Josephson array at offset charge 1/2 on the Shastry–Sutherland lattice: moment bootstrap

On the infinite Shastry–Sutherland lattice (a square lattice with orthogonal diagonals in every second square), each site has a phase θ and an integer charge n = −i∂/∂θ. A site has 4 square bonds and 1 diagonal bond. With ν = n − 1/2 and θ_ij = θ_i − θ_j,
H = ½ Σ ν_i² − 0.2 Σ_square cos θ_ij − 0.2 Σ_diagonal cos θ_ij.
Bound the ground-state energy per site, e.

Bounds and proved ranges are rounded outwards (lower ends down, upper ends up). Gaps come from the rounded bounds.

A first lower bound is an uncertainty relation. Let C + iS = 0.2 Σ_square exp i(θ − θ_j) + 0.2 exp i(θ − θ_diagonal) around a site, so that C² + S² ≤ 1. For A = ν − i(0.6)S, A†A ≥ 0 reads ν² ≥ 0.6C − 0.36S². A site's energy is at least ½ν² − ½C ≥ 0.18C² − 0.2C − 0.18, so e ≥ −53/225. Using instead ν² ≥ 1/4 and C ≤ 1 gives −3/8.

Trial states give the upper bounds −0.0653 from a mean-field product with ⟨n⟩ = 0.50 and |⟨exp iθ⟩| = 0.70; −0.0710 from a product of clusters of 4 sites.

The bootstrap works with the moments of a large periodic lattice's ground state, which stays a ground state when averaged over the space group, complex conjugation, the global phase and (θ, ν) → (−θ, −ν). Let 1 be a neighbour of site 0 across a square bond and 2 be a neighbour across a diagonal bond, with a prime for another such neighbour, and average over the choices. Products are Weyl-ordered. Then
e = ½⟨ν²⟩ − 0.4⟨cos(θ₀ − θ₁)⟩ − 0.1⟨cos(θ₀ − θ₂)⟩.
Minimizing this under constraints that the ground state obeys gives a lower bound. For any operators O, the matrix ⟨O†O′⟩ is positive (positivity), and ⟨[H, O]⟩ = 0 (stationarity). As no O can lower the energy, the matrix G(O, O′) = ½⟨O†[H, O′] + O′†[H, O]⟩ is positive too (stability). For example,
⟨[H, ν₀ exp i(θ₀ − θ₁)]⟩ = −0.1 − 0.3⟨cos(θ₁ − θ₁′)⟩ − 0.1⟨cos(θ₁ − θ₂)⟩ − ⟨ν₀ν₁ cos(θ₀ − θ₁)⟩ + ⟨ν₀² cos(θ₀ − θ₁)⟩ + 0.1⟨cos(2θ₀ − 2θ₁)⟩ + 0.3⟨cos(2θ₀ − θ₁ − θ₁′)⟩ + 0.1⟨cos(2θ₀ − θ₁ − θ₂)⟩ = 0
⟨[H, ν₀ exp i(θ₀ − θ₂)]⟩ = −0.1 − 0.4⟨cos(θ₁ − θ₂)⟩ − ⟨ν₀ν₂ cos(θ₀ − θ₂)⟩ + ⟨ν₀² cos(θ₀ − θ₂)⟩ + 0.1⟨cos(2θ₀ − 2θ₂)⟩ + 0.4⟨cos(2θ₀ − θ₁ − θ₂)⟩ = 0
G(ν, ν) = 0.4⟨cos(θ₀ − θ₁)⟩ + 0.1⟨cos(θ₀ − θ₂)⟩
G(exp(iθ), exp(iθ)) = 1/2
G(ν exp(iθ), ν exp(iθ)) = 1/8 + (3/2)⟨ν²⟩ + 0.4⟨cos(θ₀ − θ₁)⟩ + 0.1⟨cos(θ₀ − θ₂)⟩
G(exp(iθ), ν exp(iθ)) = 1/4 + ⟨ν²⟩

The first rung is positivity for the operators 1, ν₀, and ν_j and exp ±iθ_0j for the 5 neighbours j of site 0. Later rungs add stationarity and stability, which grow with the moments in use, and these groups of operators (not counting any that the first rung has):
phases (17 operators): exp iθ within two steps
far (45 operators): ν and exp iθ_ij on bonds with an end within one step
two-step (42 operators): exp iθ_ik for two-step paths ijk that contain site 0
doubles (70 operators): exp 2iθ_ij on bonds at site 0, and exp ±i(θ_ji + θ_jk) for paths ijk that contain site 0
kicks (32 operators): exp iθ_i times 1, ν_i, ν_j or exp iθ_ij on the same bonds
currents (20 operators): ν_i exp ±iθ_ij there
integers: ⟨O†N(N − 1)O′⟩ is positive for phase factors O, as N = n₀ or n₀ + n_j is a whole number
Each dual certificate is checked in interval arithmetic. Its residual is controlled by a priori bounds from ⟨ν²⟩ ≤ 1.3, which holds because e is at most the energy of n = 0.

Each row keeps the earlier constraints. Where there was a choice, the first column shows the gap that each candidate would leave, and the best was taken. Gaps to −0.0710 are relative to the best trial state's gain over the state n = 0, which is 1/8 + 0.0710 = 0.1960.
gap if added | added | moments | largest matrix | e ≥ | gap | seconds (other candidates excluded)
– | first rung | 21 | 17 | −0.1751 | 53% | 0.01
phases 53%, far 49%, two-step 44%, doubles 34%, kicks 30%, currents 30%, integers 52%, stationarity 53%, stability 53% | kicks | 83 | 32 | −0.1298 | 30% | 0.03
phases 28%, far 29%, two-step 29%, doubles 30%, currents 30%, integers 28%, stationarity 29%, stability 30% | integers | 164 | 32 | −0.1259 | 28% | 0.07
phases 26%, far 26%, two-step 27%, doubles 28%, currents 22%, stationarity 26%, stability 26% | currents | 174 | 37 | −0.1140 | 22% | 0.08
phases 18%, far 17%, two-step 17%, doubles 20%, stationarity 21%, stability 21% | two-step | 695 | 79 | −0.1039 | 17% | 0.4
phases 17%, far 16%, doubles 15%, stationarity 16%, stability 17% | doubles | 1423 | 149 | −0.1010 | 15% | 2
phases 15%, far 14%, stationarity 15%, stability 15% | far | 1800 | 188 | −0.0984 | 14% | 5
phases 14%, stationarity 13%, stability 13% | stability | 2883 | 188 | −0.0970 | 13% | 26
phases 13%, stationarity 13% | stationarity | 2883 | 188 | −0.0966 | 13% | 27
– | phases | 2922 | 188 | −0.0966 | 13% | 27
The last rung has 194 stationarity equations. Its gap is 18% without integers, 18% without currents, 15% without doubles, 15% without far, 14% without two-step and still 13% without any one of stability, stationarity, kicks or phases.

Some optimal moments of the first and last rungs follow. They are uncertified, and quantities at an optimum use their unrounded values. Extremizing a moment on the last rung, with the energy held below the best trial state's, proves a range for it. A dash marks a first-rung moment that isn't in e, or a range that wasn't calculated.
moment | first rung | last rung | proved range
⟨ν²⟩ | 0.20 | 0.35 | 0.30 to 0.45
⟨cos(θ₀ − θ₁)⟩ | 0.55 | 0.54 | 0.43 to 0.59
⟨cos(θ₀ − θ₂)⟩ | 0.55 | 0.54 | 0.38 to 0.61
⟨ν₀ν₁⟩ | – | −0.047 | –
⟨cos(2θ₀ − 2θ₁)⟩ | – | 0.077 | –
At the last optimum, G(exp(iθ), ν exp(iθ))² ≤ G(exp(iθ), exp(iθ)) G(ν exp(iθ), ν exp(iθ)) reads 0.597² ≤ 0.500 × 0.915. In all, −0.0966 ≤ e ≤ −0.0710. Fitted to the last rung's moments, the operator A ≈ ν₀ − 0.25i Σ_square sin θ_0j − 0.25i Σ_diagonal sin θ_0j + 0.046i Σ_square sin 2θ_0j + 0.048i Σ_diagonal sin 2θ_0j has ⟨A†A⟩ = 0.029 before rounding, against 0.35 for its first term alone, so its square is a nearly tight constraint.

With kicks, integers, currents, two-step and doubles added, at other Josephson couplings:
factor | e ≥ | trial state's e | ⟨ν²⟩
1/4 | 0.0798 | 0.0882 | 0.249 to 0.299
1/2 | 0.026 | 0.043 | 0.25 to 0.38
2 | −0.406 | −0.349 | 0.30 to 0.85
4 | −1.124 | −1.071 | 0.52 to 1.18